H₅⁴⁺ as a regular pentagon: a lower bound from the local energy of a combination of Slater functions

An electron moves around these fixed nuclei, with positions (x, y, z) in bohr:
  1: charge 1 at (3.4, 0, 0)
  2: charge 1 at (1.05, 3.24, 0)
  3: charge 1 at (−2.75, 2, 0)
  4: charge 1 at (−2.75, −2, 0)
  5: charge 1 at (1.05, −3.24, 0)
E is the ground-state energy. In atomic units, without the constant repulsion between the nuclei, H = −∇²/2 + V, where V is the sum over the nuclei of −(charge)/(distance from the nucleus). Write Δ for ∇².
A variational calculation with many Gaussians gives E ≈ −1.4203 (computed). The task is to prove a lower bound without a basis set.

Terms that are alike share a coefficient, and are written as sums:
  Σ is over all the nuclei
  Σ_K is over the pairs (1, 2), (1, 5), (2, 3), (3, 4) and (4, 5), 4.0 apart
Inside a sum, a is the electron's distance from the first nucleus and b from the second. So |∇a| = 1 and Δa = 2/a, and c = ∇a·∇b is the cosine of the angle between the directions to the two nuclei. Also r² = x² + y² + z².

For a positive function P, which may have cusps but no kink across a surface, the local energy of φ = P is
  W = Hφ/φ = V − ΔP/(2P).
For any state ψ, integration by parts gives ⟨ψ|H − W|ψ⟩ = ∫|∇ψ − ψ∇φ/φ|²/2 ≥ 0, so E ≥ inf W (Barta's inequality). If P is a linear combination of fixed functions, W ≥ a given bound is one linear constraint on the coefficients for each point, so the best bound comes from linear programs, and needs no integrals. Only a few constraints are active. Adding a multiple of f to P changes W at the rate ((V − W)f − Δf/2)/P. The sum of these rates, weighted by the active constraints' Lagrange multipliers, is the rate at which the best bound starts to change, so it gives the coefficient's sign. The exception is an f that outgrows P far away, as a negative coefficient would then make P negative. Limits are for ε → 0⁺. Where W diverges, the constraint is that its leading coefficient is not negative, and the rates are those of that coefficient. The rates use the printed coefficients. Multipliers and optimized values are only computed. The multipliers add up to 1, apart from those where W diverges, and negligible ones are left out. “Proved” means that P > 0 and W ≥ the bound were verified for all configurations by interval arithmetic on boxes, with 1/r as a coordinate far away, and with each pole bounded through its coefficient. Proved bounds are rounded down, and the gaps and their percentages come from the bounds and E as printed.

Far away, W tends to −k²/2 if P falls off as exp(−kr), so the bound can only approach E if k ≤ √(−2E) ≈ 1.69. Start with equal orbitals on all the nuclei, P = Σ(exp(−1.5a)). At a nucleus, W has a pole with coefficient 1.5/P minus the charge. For one nucleus of each kind:
  nucleus 1: P ≈ 1.005, coefficient 0.493
No pole is negative, and E ≥ −2.16 is proved, which leaves a gap of 0.74 to the computed E. W is lowest at (0, 0, 0), 3.4 from nuclei 1, 2, 3, 4 and 5, which is constraint (1).

Each new term comes from a scan of simple ones, with exponents and constants sized from the variational calculation. Every candidate in turn is added, with all the coefficients roughly optimized, and is set aside if that fails or makes them very large. One of the rest is picked by how close its bound comes to the computed E, with a penalty for a long formula. The other candidates shown are sampled afterwards, favouring those that gain, but leaving out any that beat it or nearly tie. Pairs of the candidates shown are tried too, though some may be skipped. A pair is kept only if it looks clearly better than those tried that include the term picked and have no tiny coefficient. The search also tries dropping a term that it added earlier. These tries are reported only when they are adopted.

Round 1. About 35 candidates are tried for a term βf, including these:
  f = Σ_K((a + b) exp(−0.75a − 0.75b)), Δf = Σ_K((2/a + 2/b − 6 − 1.5a/b − 1.5b/a + 1.125a + 1.125b − 3c + 1.125ac + 1.125bc) exp(−0.75a − 0.75b)). It outgrows P far away, so β ≥ 0.
  f = Σ(exp(−2a)), Δf = Σ((4 − 4/a) exp(−2a)).
  f = z² exp(−1.5√(10 + r²))/(10 + r²), Δf = (2/(10 + r²) − 10.5z²/((10 + r²)√(10 + r²)) − 14z²/(10 + r²)² + 2.25r²z²/(10 + r²)² + 7.5r²z²/((10 + r²)²√(10 + r²)) + 8r²z²/(10 + r²)³) exp(−1.5√(10 + r²)).
  f = Σ(a² exp(−2a)), Δf = Σ((6 − 12a + 4a²) exp(−2a)).
With all the coefficients optimized again:
  f | rate at (1) | best β | bound
  Σ_K((a + b) exp(−0.75a − 0.75b)) | 4.0 | 2.3 | −1.60
  Σ(exp(−2a)) | −0.13 | −0.50 | −2.08
  z² exp(−1.5√(10 + r²))/(10 + r²) | −0.029 | −0.53 | −2.14
  Σ(a² exp(−2a)) | 0.40 | 1.2 | −2.02
Keep Σ_K((a + b) exp(−0.75a − 0.75b)), so that P = Σ(exp(−1.5a)) + β Σ_K((a + b) exp(−0.75a − 0.75b)).
With β = 2.2, E ≥ −1.6 is proved, which leaves a gap of 0.18.

Round 2. About 30 candidates are tried for a term γf, including these:
  f = Σ_K(ab exp(−2a − 2b)), Δf = Σ_K((2a/b + 2b/a − 8a − 8b + 2c + 8ab − 4ac − 4bc + 8abc) exp(−2a − 2b)).
  f = Σ_K((a − b) exp(−1.5a) + (b − a) exp(−1.5b)), Δf = Σ_K((2/a − 2/b − 6 + 3b/a + 2.25a − 2.25b + 3c) exp(−1.5a) + (−2/a + 2/b − 6 + 3a/b − 2.25a + 2.25b + 3c) exp(−1.5b)).
  f = Σ_K(exp(−1.5a − 0.75b) + exp(−0.75a − 1.5b)), Δf = Σ_K((−3/a − 1.5/b + 2.8125 + 2.25c) exp(−1.5a − 0.75b) + (−1.5/a − 3/b + 2.8125 + 2.25c) exp(−0.75a − 1.5b)).
  f = Σ(a exp(−2a)), Δf = Σ((2/a − 8 + 4a) exp(−2a)).
  f = exp(−2√(10 + r²)), Δf = (4r²/(10 + r²) + 2r²/((10 + r²)√(10 + r²)) − 6/√(10 + r²)) exp(−2√(10 + r²)).
With all the coefficients optimized again:
  f | best γ | bound
  Σ_K(ab exp(−2a − 2b)) | −76 | −1.570
  Σ_K((a − b) exp(−1.5a) + (b − a) exp(−1.5b)) | −0.16 | −1.592
  Σ_K(exp(−1.5a − 0.75b) + exp(−0.75a − 1.5b)) | −2.1 | −1.590
  Σ(a exp(−2a)) | −0.37 | −1.590
  exp(−2√(10 + r²)) | 23 | −1.517
Keep exp(−2√(10 + r²)), so that P = Σ(exp(−1.5a)) + β Σ_K((a + b) exp(−0.75a − 0.75b)) + γ exp(−2√(10 + r²)).
With γ = 22 and β = 1.3, E ≥ −1.519 is proved, which leaves a gap of 0.099.
At the optimum, the active constraints are:
  (1) (−2.05, 1.5, 0), 0.86 from nucleus 3: multiplier 0.87
  (2) (0, 0, 1.7), 3.8 from nuclei 1, 2, 3, 4 and 5: multiplier 0.13

Round 3. About 30 candidates are tried for a term δf, including these:
  f = Σ_K((a² − b²) exp(−2a) + (b² − a²) exp(−2b)), Δf = Σ_K((−12a + 4b²/a + 4a² − 4b² + 8bc) exp(−2a) + (4a²/b − 12b − 4a² + 8ac + 4b²) exp(−2b)).
  f = Σ_K(exp(−0.75a − 0.75b)/(a + b)), Δf = Σ_K((−1.5/(a(a + b)) − 1.5/(b(a + b)) + 1.125(1 + c)/(a + b) − 2/(a(a + b)²) − 2/(b(a + b)²) + 3(1 + c)/(a + b)² + 4(1 + c)/(a + b)³) exp(−0.75a − 0.75b)).
  f = z² exp(−1.5√(3 + r²))/(3 + r²), Δf = (2/(3 + r²) − 10.5z²/((3 + r²)√(3 + r²)) − 14z²/(3 + r²)² + 2.25r²z²/(3 + r²)² + 7.5r²z²/((3 + r²)²√(3 + r²)) + 8r²z²/(3 + r²)³) exp(−1.5√(3 + r²)).
  f = Σ_K(ab exp(−a − b)), Δf = Σ_K((2a/b + 2b/a − 4a − 4b + 2c + 2ab − 2ac − 2bc + 2abc) exp(−a − b)).
  f = exp(−2√(3 + r²)), Δf = (4r²/(3 + r²) + 2r²/((3 + r²)√(3 + r²)) − 6/√(3 + r²)) exp(−2√(3 + r²)).
  f = Σ_K((a − b)² exp(−0.75a − 0.75b)), Δf = Σ_K((4(a − b)/a − 1.5(a − b)²/a − 4(a − b)/b − 1.5(a − b)²/b + 4(1 − c) + 1.125(1 + c)(a − b)²) exp(−0.75a − 0.75b)).
With all the coefficients optimized again:
  f | rates at (1), (2) | weighted sum | best δ | bound
  Σ_K((a² − b²) exp(−2a) + (b² − a²) exp(−2b)) | 6.0, 0.21 | 5.2 | 0.0061 | −1.492
  Σ_K(exp(−0.75a − 0.75b)/(a + b)) | 0.0054, −0.0053 | 0.0040 | 6.4 | −1.503
  z² exp(−1.5√(3 + r²))/(3 + r²) | −0.0014, 0.10 | 0.012 | no gain (meaning under about 1% of what is left to gain)
  Σ_K(ab exp(−a − b)) | −0.022, −0.023 | −0.022 | −1.6 | −1.494
  exp(−2√(3 + r²)) | −0.0034, 0.010 | −0.0017 | no gain
  Σ_K((a − b)² exp(−0.75a − 0.75b)) | 0.32, −0.093 | 0.27 | 0.30 | −1.485
Keep Σ_K((a − b)² exp(−0.75a − 0.75b)), so that P = Σ(exp(−1.5a)) + β Σ_K((a + b) exp(−0.75a − 0.75b)) + γ exp(−2√(10 + r²)) + δ Σ_K((a − b)² exp(−0.75a − 0.75b)).
With δ = 0.3, γ = 150 and β = 2.6, E ≥ −1.485 is proved, which leaves a gap of 0.065.
The search went further, and tried other values of k, but those steps are left out, as each gained little or was not proved.

In all, P = Σ(exp(−1.5a)) + 2.6 Σ_K((a + b) exp(−0.75a − 0.75b)) + 150 exp(−2√(10 + r²)) + 0.3 Σ_K((a − b)² exp(−0.75a − 0.75b))
gives E ≥ −1.485. The gap is 4.6% of the binding energy, −E.